A one-dimensional cluster A₃BC with contact forces

The real line holds three bosons A of mass 1, one particle B of mass 1 and one particle C of mass 1. H = Σpᵢ²/2mᵢ + Σgᵢⱼδ(xᵢ − xⱼ) over ten pairs (ħ = 1), where g(AA) = −4, g(AB) = −1, g(AC) = −2 and g(BC) = 1. Is A₃BC stable, and where is the bottom E of its spectrum?

Decimal bounds, including those on the margin of stability, are rounded outwards (lower ones down, upper ones up). Percentages come from the printed bounds.

A pair of reduced mass μ has the cusp exp(−κ|x|), with κ = −μg: κ(AA) = 4 × 1/2 = 2, κ(AB) = 1 × 1/2 = 1/2, κ(AC) = 2 × 1/2 = 1 and κ(BC) = −1 × 1/2 = −1/2. So A₂ is bound at −½ × 2 × 4 = −4, AB is bound at −½ × 1/2 × 1 = −1/4 and AC is bound at −½ × 1 × 2 = −1.

Hall–Post: the internal kinetic energy is the sum of the pairs' relative ones with weights (mᵢ + mⱼ)/5, and each weight divides that pair's energy. Dropping the BC repulsion leaves E ≥ −3 × 4/(2/5) − 3 × (1/4)/(2/5) − 3 × 1/(2/5) = −315/8 = −39.3750.

Barta: E is at least the least Hψ/ψ of any positive ψ. The product ψ of the ten cusps cancels every δ, and decays in each gap at the rate a = Σκ of the pairs spanning it. With vᵢ = −∂ᵢ ln ψ/mᵢ, the ten orderings up to reflection have
ordering | a | v | Hψ/ψ = −Σ½mv² | probability
AAABC | 11/2, 7, 9/2, 5/2 | −11/2, −3/2, 5/2, 2, 5/2 | −49/2 | 0.0624
AAACB | 11/2, 7, 9/2, 1 | −11/2, −3/2, 5/2, 7/2, 1 | −26 | 0.1559
AABAC | 11/2, 7, 6, 5/2 | −11/2, −3/2, 1, 7/2, 5/2 | −26 | 0.0468
AABCA | 11/2, 7, 6, 11/2 | −11/2, −3/2, 1, 1/2, 11/2 | −32 | 0.0213
AACAB | 11/2, 7, 11/2, 1 | −11/2, −3/2, 3/2, 9/2, 1 | −28 | 0.1276
AACBA | 11/2, 7, 11/2, 11/2 | −11/2, −3/2, 3/2, 0, 11/2 | −65/2 | 0.0232
ABAAC | 11/2, 11/2, 6, 5/2 | −11/2, 0, −1/2, 7/2, 5/2 | −49/2 | 0.0595
ABACA | 11/2, 11/2, 6, 11/2 | −11/2, 0, −1/2, 1/2, 11/2 | −61/2 | 0.0271
ACAAB | 11/2, 6, 11/2, 1 | −11/2, −1/2, 1/2, 9/2, 1 | −26 | 0.1488
BAAAC | 1, 11/2, 6, 5/2 | −1, −9/2, −1/2, 7/2, 5/2 | −20 | 0.3274
The least value, in AACBA, proves E ≥ −65/2 = −32.5000. The probabilities go as 1/Πa, and averaging with their unrounded values gives E ≤ −9509/388 ≤ −24.5077.

The v need not be a gradient. Squaring ∂ᵢ + mᵢvᵢ proves E ≥ −max Σ½mv² whenever the separation speeds of two neighbours, before and after their exchange, add up to at least −2g: 8 for AA, 2 for AB, 4 for AC and −2 for BC. The optimum rounds to this, with v reversed and negated in mirror images.
ordering | v | Σ½mv²
AAABC | −5.56, −1.56, 2.44, 2.21, 2.46 | 25.11825
AAACB | −5.45, −1.45, 2.55, 3.29, 1.04 | 25.1066
AABAC | −5.41, −1.41, 0.77, 3, 3.06 | 25.10635
AABCA | −5.14, −1.14, 1.09, 0.63, 4.57 | 25.09455
AACAB | −5.3, −1.3, 0.91, 4.17, 1.5 | 25.1235
AACBA | −5.05, −1.05, 1.5, −0.04, 4.63 | 25.14675
ABAAC | −5.28, −0.56, −0.74, 3.26, 3.31 | 25.16165
ABACA | −5.02, −0.29, −0.52, 0.93, 4.88 | 25.1171
ACAAB | −5.1, −1.39, 0.4, 4.4, 1.67 | 25.1255
BAAAC | −1.88, −4.6, −0.6, 3.4, 3.69 | 25.11525
In BAAAC, for instance, BA has −2.72 + 4.72 = 2 with ABAAC, AA has 2 × 4 = 8 and AC has 0.29 + 3.71 = 4 with BAACA. Hence E ≥ −25.16165.

For an upper bound, let the rate in a gap depend freely on the two groups that it separates: a = 5.3 for A–A₂BC, 1.5 for B–A₃C, 3.2 for C–A₃B, 6.9 for A₂–ABC, 5.9 for AB–A₂C, 6.4 for AC–A₂B and 4.7 for BC–A₃.
ordering | probability | v | Σ½mv² | contacts Σga
AAABC | 0.0785 | −5.3, −1.6, 2.2, 1.5, 3.2 | 23.99 | −21.2 − 27.6 − 4.7 + 3.2 = −50.3
AAACB | 0.1675 | −5.3, −1.6, 2.2, 3.2, 1.5 | 23.99 | −21.2 − 27.6 − 9.4 + 1.5 = −56.7
AABAC | 0.0577 | −5.3, −1.6, 0.5, 3.2, 3.2 | 25.69 | −21.2 − 6.9 − 6.4 − 6.4 = −40.9
AABCA | 0.0348 | −5.3, −1.6, 0.5, 1.1, 5.3 | 30.10 | −21.2 − 6.9 + 6.4 − 10.6 = −32.3
AACAB | 0.1334 | −5.3, −1.6, 1, 4.4, 1.5 | 26.63 | −21.2 − 13.8 − 11.8 − 1.5 = −48.3
AACBA | 0.0378 | −5.3, −1.6, 1, 0.6, 5.3 | 30.05 | −21.2 − 13.8 + 5.9 − 5.3 = −34.4
ABAAC | 0.0674 | −5.3, −0.6, −0.5, 3.2, 3.2 | 24.59 | −5.3 − 5.9 − 25.6 − 6.4 = −43.2
ABACA | 0.0407 | −5.3, −0.6, −0.5, 1.1, 5.3 | 29.00 | −5.3 − 5.9 − 12.8 − 10.6 = −34.6
ACAAB | 0.1439 | −5.3, −1.1, 0.5, 4.4, 1.5 | 25.58 | −10.6 − 12.8 − 23.6 − 1.5 = −48.5
BAAAC | 0.2383 | −1.5, −4.4, −0.5, 3.2, 3.2 | 21.17 | −1.5 − 23.6 − 25.6 − 6.4 = −57.1
The unrounded entries give E ≤ −24.8961, and sums of 3, 8 and 24 such functions, with identical particles told apart and then symmetrized, give −24.9518, −24.9774 and −24.9840 (3.3 s).

Against E ≤ −24.9840, relative gaps are 58% for Hall–Post, 30% for Barta and 0.54% for the unrounded v, whose bound is −25.1199 (30 ms). Dropping the BC repulsion lowers that to −26.084. Uncertified, the optimum's multipliers (and the trial state) give probability 0.196 (0.223) to BAAAC, 0.182 (0.171) to AAACB and 0.142 (0.144) to ACAAB, the trial state's three likeliest orderings, while ⟨δ⟩ is 2.90 (2.89) for AA, 1.23 (1.20) for AB, 2.08 (2.09) for AC and 0.80 (0.88) for BC.

The same bound on the fragments gives thresholds of at least −23.5938 for B + A₃C, at least −18.3438 for C + A₃B, −16 for BC + A₃, at least −8.0890 for A + A₂BC, at least −7.7827 for AB + A₂C, at least −6.0295 for AC + A₂B and at least −5.1183 for A₂ + ABC. So A₃BC is stable, by at least 1.3902, or about 5.6% of |E|.